Weighted clusters for the spin-1/2 XXZ model on the breathing pyrochlore lattice, J = (1, 0.5), Δ = 3

Spins 1/2 sit on the infinite breathing pyrochlore lattice. Its 3D cell has four sites (A1 to A4), and A2(0,0,1) is A2 shifted by (0,0,1) cells. Each cell's twelve bonds form two symmetry classes:
class 1, J₁ = 1: A1–A2, A1–A3, A1–A4, A2–A3, A2–A4, A3–A4 (making tetrahedra)
class 2, J₂ = 0.5: A1–A2(0,0,1), A1–A3(0,−1,0), A1–A4(−1,0,0), A2–A3(0,−1,−1), A2–A4(−1,0,−1), A3–A4(−1,1,0) (making tetrahedra)
H = Σ J (SˣᵢSˣⱼ + SʸᵢSʸⱼ + Δ SᶻᵢSᶻⱼ) counts each bond once, with Δ = 3 and ħ = 1. Bound the ground-state energy per site, e.

Bounds are rounded outwards (lower ones down, upper ones up), and a tiny safety margin can shift even round values. Gaps and percentages come from the printed numbers.

Let t₁, t₂ be the means of ⟨SˣSˣ + SʸSʸ⟩ over each class and z₁, z₂ those of ⟨SᶻSᶻ⟩ over each class. Then e = 1.5 t₁ + 0.75 t₂ + 4.5 z₁ + 2.25 z₂. One bond splits by its total Sᶻ, with levels −1.25, −0.25, 0.75 in class 1; −0.625, −0.125, 0.375 in class 2. Term by term, e ≥ −(3/2) × 1.25 − (3/2) × 0.625 = −2.8125.

Any state bounds e from above. These repeat a unit along the given cell vectors, perhaps with commuting or disjoint gates on top, so that interval arithmetic can evaluate them on the infinite lattice.
optimized unit | repeated by | e ≤
four unentangled spins | (1,0,0) (0,1,0) (0,0,1) | −0.5625 + 10⁻⁶
four spins with 12 commuting gates exp(−iθSᶻSᶻ), one a bond, in local axes | (1,0,0) (0,1,0) (0,0,1) | −0.6604
one 16-site cluster | (1,1,1) (1,−1,1) (1,−1,−1) | −0.6765
one 16-site cluster joined by four 4-site gates | (1,1,1) (1,−1,1) (1,−1,−1) | −0.6822

For Anderson's cluster bound, spread one cell's total couplings, 6 for t₁, 3 for t₂, 18 for z₁ and 9 for z₂, over the matching terms in a cluster, to make an operator W. Averaged over its symmetry copies, ⟨W⟩ = 4e in the ground state, so e ≥ λ/4 for its lowest eigenvalue λ. The weights can be tuned, and other terms added with weights that cancel over equivalent places, since neither changes that average. These are six of 46 clusters tried with tuned weights, each the best trade-off of bound and simplicity in its size range, except V, picked as a weaker contrast:
I, a class-1 triangle with two of its ten neighbours: A1, A2, A4, A1(0,0,−1), A4(−1,0,−1)
II, A1 with its six neighbours: A1, A2, A3, A4, A2(0,0,1), A3(0,−1,0), A4(−1,0,0)
III, A1 with its six neighbours and one further site: A1, A2, A3, A4, A2(0,0,1), A3(0,−1,0), A4(−1,0,0), A1(0,0,−1)
IV, a class-1 bond with its eight neighbours and two further sites: A1, A2, A3, A4, A1(0,0,−1), A2(0,0,1), A1(0,0,1), A2(0,0,−1), A3(0,−1,0), A4(−1,0,0), A3(0,−1,−1), A4(−1,0,−1)
V, a hexagon with six of its twelve neighbours: A1, A2, A3(0,−1,−1), A1(0,−1,−1), A2(0,−1,0), A3(0,−1,0), A4(−1,0,0), A4(−1,0,−1), A4(−1,−1,−1), A1(0,0,−1), A2(0,0,1), A3(0,−2,−1)
VI, a class-1 bond with its eight neighbours and four further sites: A1, A2, A1(0,0,−1), A3, A4, A3(0,−1,−1), A4(−1,0,−1), A2(0,0,1), A3(0,−1,0), A4(−1,0,0), A1(0,0,1), A3(0,0,1), A4(0,0,1), A2(0,0,−1)

The table has certified lower bounds on e, with the number of free weights in brackets. The gap is from a row's best bound to the best trial state's energy, relative to that energy's magnitude, 0.6822.
cluster | sites | bonds by class | equal weights | tuned weights | added pair terms | added four-site terms | gap | seconds
I | 5 | 3+3 | −0.9376 | −0.9376 (4) | none free | none free | 37% | 0.1
II | 7 | 6+6 | −0.8196 | −0.7526 (4) | none free | −0.7526 (6) | 10% | 0.4
III | 8 | 6+7 | −0.8610 | −0.7526 (14) | −0.7526 (24) | −0.7524 (179) | 10% | 1
IV | 12 | 8+12 | −1.1072 | −0.7522 (12) | −0.7521 (22) | not run | 10% | 5
V | 12 | 3+18 | −2.0348 | −1.9166 (6) | −1.9119 (12) | not run | 180% | 2
VI | 14 | 13+12 | −0.8997 | −0.7470 (30) | −0.7461 (74) | not run | 9.4% | 85
On VI, tuned weights close 70% of the gap from −0.8997 and added pair terms 0.41%. The 8 sites of III beat the 12 of V by 1.1595.

Number the sites of II from 1 to 7. Each row's terms share its weight evenly.
for | terms | equal weight | mean in a ground state of that W | tuned weight
t₁ | 1–2, 1–3, 1–4 | 3 | −0.129 | 4.594
t₁ | 2–3, 2–4, 3–4 | 3 | −0.167 | 1.406
t₂ | 1–5, 1–6, 1–7 | 1.5 | −0.037 | 2.588
t₂ | 5–6, 5–7, 6–7 | 1.5 | −0.167 | 0.412
z₁ | 1–2, 1–3, 1–4 | 9 | −0.081 | 12.396
z₁ | 2–3, 2–4, 3–4 | 9 | −0.083 | 5.604
z₂ | 1–5, 1–6, 1–7 | 4.5 | −0.052 | 6.426
z₂ | 5–6, 5–7, 6–7 | 4.5 | −0.083 | 2.574
Equal weights let t₂ be −0.167 on 5–6 but −0.037 on the equivalent 1–5. Tuning gives these two terms the weights 0.14 and 0.86, and both means become −0.072 in a mixture of the tuned W's lowest states. For total Sᶻ = 1/2, 3/2, 5/2, 7/2, W's lowest levels are −3.0107, −3.0105, −3.0104, 6.7500. With these rounded weights, interval Cholesky factorization proves W ≥ −3.0108, so e ≥ −0.7527. The table's −0.7526 comes from a separate certificate, with the weights tuned to seven decimals.

The best lower bound is the table's entry for VI with added pair terms, whose certificate isn't printed. So −0.7461 ≤ e ≤ −0.6822, which is 0.1197 to 0.1836 below the unentangled state's −0.5625. Diagonalizing 16 sites with periods (1,1,1) (1,−1,1) (1,−1,−1) gives an uncertified −0.7422.
uncertified mean | optimum of cluster VI | best trial state | difference × coefficient in e
t₁ | −0.1353 | −0.1122 | 0.0347
t₂ | −0.0669 | −0.0317 | 0.0264
z₁ | −0.0795 | −0.0811 | −0.0072
z₂ | −0.0601 | −0.0556 | 0.0101
The last column adds up to 0.0640, which differs from cluster VI's gap of 0.0639 owing to rounding.

Retuning cluster IV, without added terms, at other values of Δ gives these bounds, beside its uncertified means:
Δ | e ≥ | t₁ | t₂ | z₁ | z₂
0 | −0.3027 | −0.15 | −0.10 | −0.07 | −0.03
1 | −0.4381 | −0.15 | −0.09 | −0.07 | −0.05
2 | −0.5906 | −0.14 | −0.08 | −0.08 | −0.06
4 | −0.9195 | −0.13 | −0.06 | −0.08 | −0.07
5 | −1.0910 | −0.12 | −0.06 | −0.08 | −0.07
7 | −1.4419 | −0.11 | −0.05 | −0.08 | −0.07
Used as a trial state at another Δ, the original ground state has energy e + (1.5 z₁ + 0.75 z₂)(Δ − 3), which can't be below that row's bound. Since e ≤ −0.6822, Δ = 7 gives 1.5 z₁ + 0.75 z₂ ≥ (−1.4419 + 0.6822)/4 ≥ −0.190 and Δ = 0 gives 1.5 z₁ + 0.75 z₂ ≤ (−0.3027 + 0.6822)/(−3) ≤ −0.126.